LiB⁷⁺ at a bond length of 1.5, lowest π state: a short moment bootstrap, with its complete proof

An electron moves around two fixed nuclei on the z axis: A, of charge 5, at z = −0.75, and B, of charge 3, at z = 0.75. The boron nucleus is A, not B. The electron's distances are a from A and b from B. E is the lowest level with angular momentum 1 about the z axis. In atomic units, without the constant Coulomb energy between A and B,
  H = −∇²/2 + V, with V = −5/a − 3/b.
A large variational calculation gives a computed E, which guides the searches but is not used in the proofs. The task is to bound E from both sides without a basis set, by a proof that can be checked by hand.

Use the prolate spheroidal coordinates λ = 2(a + b)/3 and μ = 2(a − b)/3, and let p = λ² − μ², so that λ ≥ 1, −1 ≤ μ ≤ 1 and V = 8μ/(3p) − 32λ/(3p). The lowest state is unique and has no nodes beyond those that its symmetry forces, so it is χ times a function of λ and μ, where χ = x + iy. As ∇²χ = 0, ∇²(χf) = χΔf, where Δf = ∇²f + 2∇χ·∇f/χ. Then
  |∇λ|² = 16(λ² − 1)/(9p), |∇μ|² = 16(1 − μ²)/(9p), ∇λ·∇μ = 0, Δλ = 64λ/(9p), Δμ = −64μ/(9p).

Let ψ be the lowest state, ⟨X⟩ the mean of X with weight |ψ|², and g = ∇ ln(ψ/χ). For any function f, ⟨f(H − E)⟩ = 0, which after integrating by parts reads
  ⟨f|g|²/2 + f(V − E) − Δf/4⟩ = 0.
For any vector field Y, integrating by parts gives
  ⟨Y·g + div Y/2⟩ = 0,
where div includes the weight |χ|², so that div(h∇v) = ∇h·∇v + hΔv. Here Y and ∇f must stay bounded near the charges, have no jumps, and grow at most like a power, so that no boundary term is left. The bootstrap keeps a few of these identities, forgets that they come from a wave function, and allows any probability distribution of the configuration and of g that satisfies them. The bound is the lowest energy of any allowed distribution. An identity that this distribution already satisfies can't improve it alone. One that it violates may not either, if other distributions tie with it. To prove a bound, add the identities with multipliers, so that f and Y become sums. Completing the square in g gives
  ⟨f(V − E) − Δf/4 + div Y/2 − |Y|²/(2f)⟩ ≤ 0, provided that f ≥ 0.
So if the function in these brackets is nowhere negative with E₀ in place of E, then (E − E₀)⟨f⟩ ≥ 0, and E ≥ E₀. “Proved” means that this was verified rigorously for all configurations by Bernstein subdivision. Proved bounds are rounded outwards, the window comes from the printed bounds, and its percentage is rounded up. Limits are for ε → 0⁺, and a vanishing probability can still add to a mean that is large there. The distributions are rounded, so they meet even the kept identities only to within about 3% of their terms.

Each round scans a list of 8 simple identities for single additions, taking each f with its matching Y. It also looks for groups, by adding all the identities up to some degree and, if they gain, dropping the least useful in turn. It sets aside additions that gain too little, are numerically doubtful, or would bring more than 6 new identities or 12 in all. Of the rest it keeps the one with the largest estimate of ln(old gap/new gap)/(n + 1), even if another has a better bound. Here n is the number of identities added, and the gap is to the computed E. Any other additions shown are picked afterwards, and only if their bounds are worse and don't nearly tie. The tests on the distributions also come afterwards, and play no part in the choice.

Start with (1) and (2):
  (1) f = 1: ⟨|g|²⟩/2 + 8⟨μ/p⟩/3 − 32⟨λ/p⟩/3 − E = 0.
  (2) Y = ∇λ: ⟨∇λ·g⟩ + 32⟨λ/p⟩/9 = 0.
With f = 1 and Y = 3.75∇λ, E ≥ −12.5 is proved.
The allowed distribution with the lowest energy is about this one (computed), which no wave function has:
  probability 1 at λ = 1/ε + 1, μ = 0 (far away, in the midplane), with g = −3.75∇λ
  probability 3.7ε at λ = 1, μ = ε − 1 (at A), with g = −3.75∇λ

Round 1. Some of the candidate identities, tested on this distribution with E = −12.5:
  (3) Y = ∇μ: ⟨∇μ·g⟩ − 32⟨μ/p⟩/9 = 0.
    Here the left side is 0 + 6.58 ≈ 6.58.
  (4) Y = μ∇λ: ⟨μ∇λ·g⟩ + 32⟨λμ/p⟩/9 = 0.
    Here the left side is 0 − 6.58 ≈ −6.58.
  (5) Y = μ∇μ: ⟨μ∇μ·g⟩ + 8⟨1/p⟩/9 − 40⟨μ²/p⟩/9 = 0.
    Here the left side is 0 + 1.64 − 8.22 ≈ −6.58.
  (6) f = μ: ⟨μ|g|²⟩/2 + 16⟨μ/p⟩/9 − 32⟨λμ/p⟩/3 + 8⟨μ²/p⟩/3 − E⟨μ⟩ = 0.
    Here the left side is 0 − 3.3 + 19.7 + 4.9 + 0 ≈ 21.3.
Adding identities to those kept so far would give (computed):
  (3): E ≥ −8.0
  (4): no gain (meaning under about 1% of what is left to gain)
  (5): E ≥ −5.6
  (4) and (6): E ≥ −11.1
Keep (5). With f = 1 and Y = 2.34∇λ − 2μ∇μ, E ≥ −5.62 is proved.
The allowed distribution with the lowest energy is about this one (computed), which no wave function has:
  probability 1 at λ = 1.52, μ = −0.62 (0.68 from A), with g = −2.34∇λ − 1.24∇μ

Round 2. Some of the candidate identities, tested on this distribution with E = −5.62:
  (6) as above.
    Here the left side is −2.32 − 0.57 + 5.22 + 0.53 − 3.48 ≈ −0.62.
  (4) as above.
    Here the left side is 1.75 − 1.74 ≈ 0.01.
  (3) as above.
    Here the left side is −0.70 + 1.14 ≈ 0.44.
Adding identities to those kept so far would give (computed):
  (4) and (6): E ≥ −5.34
  (4): no gain
  (3): E ≥ −5.24
Keep (3). The optimum is near f = 1 and Y = 2.21∇λ + (0.876 − 0.996μ)∇μ.
The search goes on, and adds identities in one more round. A short proof is then sought for each round in turn, from the last back, and this is the latest round that gives one. The best bound proved along the way, by Bernstein subdivision, is E ≥ −5.139, with f = 1 − 0.41μ and Y = (2.18 − 0.9μ)∇λ + (0.83 − 1.38μ)∇μ.

For a short proof, settle for E₀ = −5.26. Try larger and larger scales for the multipliers, rounding them to whole numbers one at a time and optimizing the rest again. The shortest proof found has f = 15 and Y = 33∇λ + (13 − 15μ)∇μ. Then
  Δf = 0
  div Y = −16(15 − 132λ + 52μ − 75μ²)/(9p)
  |Y|² = 1936(λ² − 1)/p + 16(1 − μ²)(13 − 15μ)²/(9p)
  U = f(V − E₀) − Δf/4 + div Y/2 = (7101p − 80(15 + 48λ + 7μ − 75μ²))/(90p)
No term of f is negative, so it remains to show that 2fU ≥ |Y|². Multiply by D = 45(λ² − μ²), which is positive:
  2DU = −1200 − 3840λ − 560μ + 7101λ² − 1101μ²
  D|Y|² = −73600 − 31200μ + 87120λ² + 4480μ² + 31200μ³ − 18000μ⁴
  N = D(2fU − |Y|²) = 55600 − 57600λ + 22800μ + 19395λ² − 20995μ² − 31200μ³ + 18000μ⁴
N/(Df²) is lowest near λ = 1.5, μ = −0.59, so try simple squares, including some that are small there, along with factors that can't be negative in any configuration, and choose among them by linear programming:
  N = 4800(3 − 2λ)² + 680(1 − μ)²(3 + 5μ)² + 2092(1 − μ)(3 + 5μ)²/3 + 4(1 − μ)(3 + 125μ²)/3 + 195λ² + 5μ² + 1000μ⁴
In the final forms, every term is a product of squares and of factors that are nonnegative in the allowed ranges, so N ≥ 0 everywhere, and E ≥ −5.26.

For an upper bound, try ψ = χP exp(−S), with S = αλ and P a polynomial. With the parameters optimized (computed), a constant polynomial gives −4.692. Add up to three more terms, one at a time, for as long as each closes at least 5% of the gap to the computed E and leaves the working short.
For the first of them, 10 candidates are tried. The best, and a few of those that do clearly worse, would give:
  μ: −4.908
  μ⁴: −4.737
  λμ: −4.873
Keep μ.
The other nine are tried for the next term, and are listed in the same way:
  μ⁴: −5.004
  μ²: −5.032
  λ: −4.908
Keep μ².
The other eight are tried for the next term, and are listed in the same way:
  λ²: −5.032
  μ⁴: −5.033
  μ³: −5.049
  λμ²: −5.032
  λμ: −5.032
Keep μ³.

Take S = 13λ/6 and P = 13 − 14μ + 16μ² − 8μ³. By the variational principle E ≤ ⟨WP² + |∇P|²/2⟩/⟨P²⟩, where ⟨X⟩ is now the mean of X with weight |χ|² exp(−2S). Here
  W = V + ΔS/2 − |∇S|²/2 = 2(169 − 120λ + 108μ − 169λ²)/(81p)
  P² = 169 − 364μ + 612μ² − 656μ³ + 480μ⁴ − 256μ⁵ + 64μ⁶
  |∇P|²/2 = 32(49 − 224μ + 375μ² − 160μ³ − 280μ⁴ + 384μ⁵ − 144μ⁶)/(9p)
The volume element times |χ|² is proportional to (1 − μ²)(λ² − 1)(λ² − μ²), with μ from −1 to 1 and λ from 1 to ∞. Every integrand is then a polynomial times exp(−kλ), and the integrals Aₙ of λⁿ exp(−kλ) obey Aₙ = A₀ + nAₙ₋₁/k.
With the exact means, ⟨P²⟩ ≈ 315.52 and ⟨WP² + |∇P|²/2⟩ ≈ −1592.9, which proves E ≤ −5.048.

Together, −5.26 ≤ E ≤ −5.048, a window of 0.212. The continuum for this symmetry starts at 0, so the state is bound, and the window is at most 4.2% of its binding energy.